Quantum free energy of scalar vibrations on the stacked Lieb lattice at T = 1/10

The infinite stacked Lieb lattice has sites A, B and C in each cell (r₁,r₂,r₃). The bonds are A–A(0,0,1), A–B, A–B(−1,0,0), A–C, A–C(0,−1,0), B–B(0,0,1), C–C(0,0,1) and their translates, where a bare letter means cell 0. Each site has one displacement u, with mass 1 and a pinning energy (1/2)u². Bonds have energy ½κ(u − u′)², with κ = 1 on every bond. With ħ and Boltzmann's constant 1, bound W, the excess of the quantum over the classical free energy per mode.

Bounds are rounded outwards (lower ones down, upper ones up), and the gaps between them come from the printed numbers.

W is the mean of g = T ln(sinh y/y), y = 5√x, over the eigenvalues x = ω² of D, the matrix of force constants. As a sum of T ln(1 + x/ν²) over Matsubara frequencies ν, g(x) has derivatives of alternating sign. The absolute entries of D map the site weights (2, 1, 1) to (22, 11, 11), at most 11 times as much, so x ≤ 11, and pinning gives x ≥ 1.

Summing the squares in a row of Dᵏ gives the diagonal of D²ᵏ.
At A, D²: 7² + 6×1² = 55; D⁴: 55² + 2×14² + 4×12² + 8×2² + 6×1² = 4031; D⁶: 461² + 2×162² + 4×120² + 8×36² + 2×21² + 4×19² + 16×3² + 14×1² = 335461; D⁸: 4031² + 2×1760² + 4×1152² + 8×468² + 2×322² + 4×262² + 8×76² + 8×72² + 2×28² + 12×24² + 8×6² + 32×4² + 4×2² + 6×1² = 30083695.
At B and C, D²: 5² + 4×1² = 29; D⁴: 29² + 2×12² + 2×10² + 4×2² + 8×1² = 1353; D⁶: 189² + 2×120² + 2×84² + 4×36² + 6×17² + 2×15² + 16×3² + 8×1² = 86153; D⁸: 1353² + 2×1152² + 2×696² + 4×468² + 6×212² + 2×166² + 4×72² + 12×68² + 6×24² + 2×20² + 12×6² + 16×4² + 2×2² + 16×1² = 6735713.

For k = 0, 1, …, the moments mₖ = ⟨xᵏ⟩ begin 1, 17/3, 113/3, 839/3, 6737/3, 19089, 507767/3, 1548947. The means of (11 − x)xᵏ begin 16/3, 74/3, 404/3, 2492/3, 16840/3, 122170/3. Those of (x − 1)xᵏ begin 14/3, 32, 242, 1966, 50530/3, 450500/3, and with both factors 58/3, 110, 696, 14348/3.

A Gauss, Radau or Lobatto rule replaces the spectrum by a few weighted nodes with the same moments up to order K, fixing none, one or both ends of x's range as nodes. The others are the roots of a polynomial that is orthogonal under the weight which vanishes at those ends. The rule integrates a Hermite interpolant of g, whose remainder has one sign, so rules with a node at 1 give lower bounds and the others upper bounds.
K = 1: Lobatto gives (8/15) g(1) + (7/15) g(11) ≈ 0.144 + 0.610, so W ≥ 0.754.
   Gauss gives g(17/3), so W ≤ 0.874.
K = 2: Radau gives (25/123) g(1) + (98/123) g(48/7) ≈ 0.0548 + 0.7830, so W ≥ 0.837.
   Radau gives (128/153) g(37/8) + (25/153) g(11) ≈ 0.643 + 0.214, so W ≤ 0.857.
K = 3: Lobatto gives (247/2040) g(1) + 0.77632 g(165/29) + (79/770) g(11) ≈ 0.0327 + 0.6796 + 0.1342, so W ≥ 0.8465.
   Gauss, from the roots of 25x² − 298x + 747, gives 0.5617 g(3.585) + 0.4383 g(8.335) ≈ 0.3666 + 0.4853, so W ≤ 0.8519.
K = 4: Radau, from the roots of 79x² − 1073x + 3261, gives (469/6801) g(1) + 0.63030 g(4.5909) + 0.30074 g(8.9914) ≈ 0.0186 + 0.4821 + 0.3486, so W ≥ 0.8493.
   Radau, from the roots of 247x² − 2494x + 5298, gives 0.4056 g(3.039) + 0.5339 g(7.058) + (469/7751) g(11) ≈ 0.2376 + 0.5341 + 0.0792, so W ≤ 0.8509.
K = 5: Lobatto, from the roots of 3051x² − 35786x + 93774, gives 0.046322 g(1) + 0.50713 g(3.9519) + 0.402102 g(7.77734) + 0.044448 g(11) ≈ 0.012495 + 0.352456 + 0.426861 + 0.058145, so W ≥ 0.84995.
   Gauss, from the roots of 1407x³ − 25391x² + 135284x − 203706, gives 0.273718 g(2.56535) + 0.53937 g(5.8757) + 0.186911 g(9.60517) ≈ 0.143284 + 0.481761 + 0.225459, so W ≤ 0.85051.
K = 6: Radau, from the roots of 46203x³ − 906282x² + 5427077x − 9681711, gives 0.02805 g(1) + 0.361847 g(3.28067) + 0.462957 g(6.48469) + 0.147148 g(9.84985) ≈ 0.007566 + 0.222887 + 0.439588 + 0.180196, so W ≥ 0.85023.
   Radau, from the roots of 42412x³ − 689823x² + 3315078x − 4519874, gives 0.2143 g(2.335) + 0.5032498 g(5.269425) + 0.25337 g(8.6600) + 0.02911 g(11) ≈ 0.10530 + 0.41992 + 0.28712 + 0.03808, so W ≤ 0.85042.

Gaps are relative to the last row's midpoint, W ≈ 0.850, and some odd K are skipped.
K | W ≥ | W ≤ | gap/W
6 | 0.85023 | 0.85042 | 0.022%
7 | 0.850296 | 0.850368 | 0.0085%
8 | 0.850325 | 0.850353 | 0.0033%
10 | 0.8503396 | 0.8503443 | 0.00055%
12 | 0.85034195 | 0.85034277 | 9.6×10⁻⁵%
These rules and 16 exact moments took 0.09 s. The Wigner–Kirkwood series begins 85/36 − 2825/216 + 524375/3402 − 21053125/9072 ≈ −2177, with growing terms. Over a range of T, K = 8 gives:
T | W ≥ | W ≤
2/5 | 0.466312 | 0.466313
1/5 | 0.676992 | 0.676999
1/10 | 0.850325 | 0.850353
1/20 | 0.971631 | 0.971675
1/40 | 1.049613 | 1.049664

The derivatives of √x and ln x alternate too, so the K = 12 rules put the zero-point energy per mode at 1.1622877 ≤ ⟨ω⟩/2 ≤ 1.1622901. Applied to T ln(2 sinh y), which includes the classical T ln(ω/T), they give the whole free energy per mode, 1.1622877 ≤ f ≤ 1.1622900.